Casimir bounds for spins 1 on a cube

All 8 sites have spin s = 1. H = Σ J Sᵢ·Sⱼ over 12 bonds:
J = 1 on 1–2, 1–4, 1–6, 2–3, 2–7, 3–4, 3–8, 4–5, 5–6, 5–8, 6–7, 7–8
Bound E₀, the lowest of its 6561 energies, by splitting H into solvable pieces.

Bounds are rounded outwards (lower ones down, upper ones up). Gaps, the slack and its shares come from the printed numbers.

If H is a sum of pieces, E₀ is at least the sum of their lowest eigenvalues. S(A) sums the spins on the sites A, so S(A)² = Σ s(s+1) + 2Σ Sᵢ·Sⱼ. Two such spins of sizes a and b, coupled to c (written a ⊗ b → c), have S(A)·S(B) = [c(c+1) − a(a+1) − b(b+1)]/2. Images are under the 48 symmetries generated by (1 2)(3 4)(5 8)(6 7), (1 2)(3 6)(4 7)(5 8) and (1 4 3 2)(5 8 7 6).

Minimizing each bond, E₀ ≥ −12×1×(1 + 1) = −24. That would need S₁·S(2,4,6) = −3×2 = −6, below its minimum −4.

A star is a site with some of its neighbours. A linear program shares the couplings among stars:
  0.5 S₁·S(2,4,6) ≥ −0.5×1×(3 + 1) = −2 [8 images]
Pairs in several pieces get their full J: 2×0.5 = 1 on 1–2 (and pairs equivalent by symmetry). So E₀ ≥ −8×2 = −16. Bicliques such as S(1,3)·S(2,4) gain nothing.

Any state's mean energy bounds E₀ from above. A collinear state with 2, 4, 6, 8 down satisfies every bond and gives −12×1 = −12. In a coupled state Sᵢ acts as gᵢS(A) (projection theorem), with g = 1 at first. Joining A to B adds the energy K times the product S(A)·S(B), where K = Σ J gᵢgⱼ over the bonds between them:
  Align S(1,3,5) to 3: g = 1/3.
  Align S(2,6,8) to 3: g = 1/3.
  S(1,3,5) with S₄, 3 ⊗ 1 → 2: product (6 − 12 − 2)/2 = −4, K = 3×1×(1/3) = 1, energy −4; g scales by (12 − 4)/6 = 4/3 and −1/3.
  S(1,3,4,5) with S₇, 2 ⊗ 1 → 3: product (12 − 6 − 2)/2 = 2, K = 0, energy 0; g scales by (6 + 2)/12 = 2/3 and 1/3.
  S(1,3,4,5,7) with S(2,6,8), 3 ⊗ 3 → 0: product (0 − 12 − 12)/2 = −12, K = 6×1×(8/27)×(1/3) + 3×1×(1/3)×(1/3) = 25/27, energy −100/9.
So E₀ ≤ −4 − 100/9 = −136/9, with S = 0.

method | certified E₀ | relative gap to −15.578
12 bonds | ≥ −24.000 | 54%
+ 32 stars | ≥ −16.000 | 2.7%
+ 6 bicliques | ≥ −16.000 | 2.7%
+ mixtures of S(A)², S(B)², S(A)·S(B) (<0.1 s) | ≥ −16.000 | 2.7%
SDP, ⟨O†O⟩ ≥ 0 for O linear in the spins (3 moments, <0.1 s) | ≥ −24.001 | 54%
SDP, O quadratic (24 moments, <0.1 s) | ≥ −15.641 | 0.40%
collinear | ≤ −12.000 | 23%
coupled | ≤ −15.111 | 3.0%
diagonalization (blocks ≤ 280, <0.1 s) | −15.579 to −15.578 | 0

Uncertified ⟨Sᵢ·Sⱼ⟩, averaged over images, in the ground state (coupled state in brackets): −1.298 (−1.259) on 1–2. The last split's slack, −15.578 + 16 = 0.422, divides among its pieces by how far their means in that state (from unrounded correlations) exceed their minima:
piece | mean | minimum | share with images
0.5 S₁·S(2,4,6) | −1.9473 | −2 | 100%

Diagonalization finds S = 0 for the ground state. It puts other total spins, led by 1, above −14.797, so at least 0.781 higher.